A particle in a polyomino of 20 squares

· · A · · · · · ·
· B C D E F · G H
I J K L M N O P Q
R · · S T · · · ·

A to T are unit squares. Bound the lowest eigenvalue λ of the continuum −∇² in the lettered region, with ψ = 0 on its walls. Which shared edges matter most to the lower bound?

Bounds are rounded outwards (lower ones down, upper ones up). Gaps and losses come from the printed bounds.

Enlarging the region lowers λ, so the enclosing 9×4 box gives λ ≥ π²(1/81 + 1/16) ≥ 0.7386. Rounding it into a disc of the same area 20 also lowers it (Faber–Krahn), so λ ≥ 2.4048²π/20 ≥ 0.9084. Along a wall-to-wall chord of length ℓ, the kinetic energy is at least π²/ℓ² per unit probability. Summed over the axis-parallel chords through a point, 1/ℓ² is 1/81 + 1/9 = 10/81 in K, L and M; 1/25 + 1/9 = 34/225 in C, D and E; 1/81 + 1/4 = 85/324 in I, J, N, P and Q; 1/25 + 1/4 = 29/100 in B and F; 1/9 + 1/4 = 13/36 in S and T; 1/4 + 1/4 = 1/2 in G and H; and no less in A, O and R. So λ ≥ 10π²/81 ≥ 1.218.

The inscribed 5×2 rectangle BCDEFJKLMN gives λ ≤ 29π²/100 ≤ 2.863. A better trial state mixes the normalized ground states of two rectangles, each extended by zero: u₁ on BCDEFJKLMN (5×2, level 2.863) and u₂ on DELMST (2×3, level 3.565). Where they overlap, (∫uᵢuⱼ, ∫∇uᵢ·∇uⱼ) is (0.597, 0.892) for u₁u₂. These are rounded to the safe side, and ψ = 5u₁ + 3u₂ has ∫ψ² ≥ 51.91 and ∫|∇ψ|² ≤ 130.42, so λ ≤ 2.513.

Hersch's method gives each shared edge its own number p, and adds p∫ψ² over that edge to the energy on one side and −p∫ψ² on the other, which changes nothing in total. Each square then separates into intervals with these Robin coefficients at their ends (∞ at walls), and λ is at least the lowest square's level. The table gives each interval's two coefficients and its ground state, with rounded constants and coordinates measured within the square, and adds up the exact levels, each rounded down.

square | x ends: ground state | y ends: ground state | level ≥
A | (∞, ∞): sin(πx) | (−2.82, ∞): sinh(2.80(1−y)) | 9.869 − 7.836 = 2.033
B | (∞, −1.18): sinh(0.748x) | (0.05, ∞): sin(1.60(1−y)) | −0.560 + 2.566 = 2.006
C | (1.18, −0.05): cos(0.875x − 0.93) | (−0.1, 2.82): sin(1.11(1−y) + 0.37) | 0.766 + 1.224 = 1.990
D | (0.05, 0.12): cos(0.408x − 0.12) | (−0.3, ∞): sin(1.35(1−y)) | 0.166 + 1.829 = 1.995
E | (−0.12, 0.74): cos(0.662x + 0.18) | (−0.42, ∞): sin(1.25(1−y)) | 0.437 + 1.551 = 1.988
F | (−0.74, ∞): sin(0.861(1−x)) | (−0.54, ∞): sin(1.12(1−y)) | 0.740 + 1.259 = 1.999
G | (∞, 1.36): sin(2.14x) | (−1.74, ∞): sinh(1.61(1−y)) | 4.568 − 2.577 = 1.991
H | (−1.36, ∞): sinh(1.08(1−x)) | (0.38, ∞): sin(1.78(1−y)) | −1.161 + 3.171 = 2.010
I | (∞, −2.05): sinh(1.97x) | (2.82, ∞): sin(2.43(1−y)) | −3.890 + 5.906 = 2.016
J | (2.05, −0.84): sinh(0.606x + 0.30) | (∞, −0.05): sin(1.54y) | −0.368 + 2.366 = 1.998
K | (0.84, −0.82): sinh(0.815x + 2.1) | (∞, 0.1): sin(1.63y) | −0.665 + 2.663 = 1.998
L | (0.82, 0.12): cos(0.883x − 0.75) | (1.21, 0.3): cos(1.10y − 0.83) | 0.780 + 1.208 = 1.988
M | (−0.12, 1.29): sin(0.848(1−x) + 0.58) | (1.09, 0.42): cos(1.13y − 0.77) | 0.719 + 1.268 = 1.987
N | (−1.29, 2.8): sinh(1.20(1−x) + 0.46) | (∞, 0.54): sin(1.85y) | −1.439 + 3.438 = 1.999
O | (−2.8, 1.69): cosh(2.81(1−x) + 0.70) | (∞, ∞): sin(πy) | −7.869 + 9.869 = 2.000
P | (−1.69, 0.88): cosh(1.73(1−x) + 0.56) | (∞, 1.74): sin(2.23y) | −2.977 + 4.985 = 2.008
Q | (−0.88, ∞): sin(0.593(1−x)) | (∞, −0.38): sin(1.28y) | 0.351 + 1.645 = 1.996
R | (∞, ∞): sin(πx) | (∞, −2.82): sinh(2.80y) | 9.869 − 7.836 = 2.033
S | (∞, 0.1): sin(1.63x) | (∞, −1.21): sinh(0.811y) | 2.663 − 0.658 = 2.005
T | (−0.1, ∞): sin(1.50(1−x)) | (∞, −1.09): sinh(0.524y) | 2.263 − 0.275 = 1.988

Hence λ ≥ 1.987, set by M. Subdividing tightens this. Each row below uses the optimal p on its grid for the lower bound, and Rayleigh–Ritz with piecewise biquadratic functions for the upper one. Graded parts grow as 1:3:5:… from both ends.

parts per side | numbers p | functions | lower | upper | gap/upper | time
1 | 25 | 51 | 1.992 | 2.181 | 8.7% | 10 ms
2 equal | 130 | 261 | 2.058 | 2.159 | 4.7% | 30 ms
4 equal | 580 | 1161 | 2.103 | 2.151 | 2.2% | 90 ms
8 equal | 2440 | 4881 | 2.126 | 2.147 | 0.98% | 0.3 s
8 graded | 2440 | 4881 | 2.134 | 2.146 | 0.56% | 0.3 s
16 graded | 10000 | 20001 | 2.1417 | 2.1448 | 0.14% | 1.8 s

The certificate's 1.987 closes 83% of the gap between the chords' 1.218 and the upper bound 2.1448.

The undivided squares give 1.992 with optimal p. Here one edge at a time is held at p = 0, a plain Neumann cut, and the others are re-optimized.

edge | size of its best p | λ ≥ | loss
L–S | 1.21 | 1.758 | 0.234
A–C | 2.83 | 1.787 | 0.205
M–N | 1.29 | 1.805 | 0.187
M–T | 1.10 | 1.808 | 0.184
K–L | 0.82 | 1.839 | 0.153
B–C | 1.18 | 1.910 | 0.082
E–M | 0.41 | 1.939 | 0.053
D–L | 0.31 | 1.951 | 0.041
E–F | 0.74 | 1.959 | 0.033
N–O | 2.80 | 1.967 | 0.025
J–K | 0.84 | 1.967 | 0.025
F–N | 0.54 | 1.975 | 0.017
I–J | 2.06 | 1.979 | 0.013
L–M | 0.12 | 1.985 | 0.007

No other edge costs more than the last row. The largest p, 2.83 at A–C (tied with one other), isn't the most needed: its two squares hold 8.1% of the best trial state, and those of L–S hold 29%.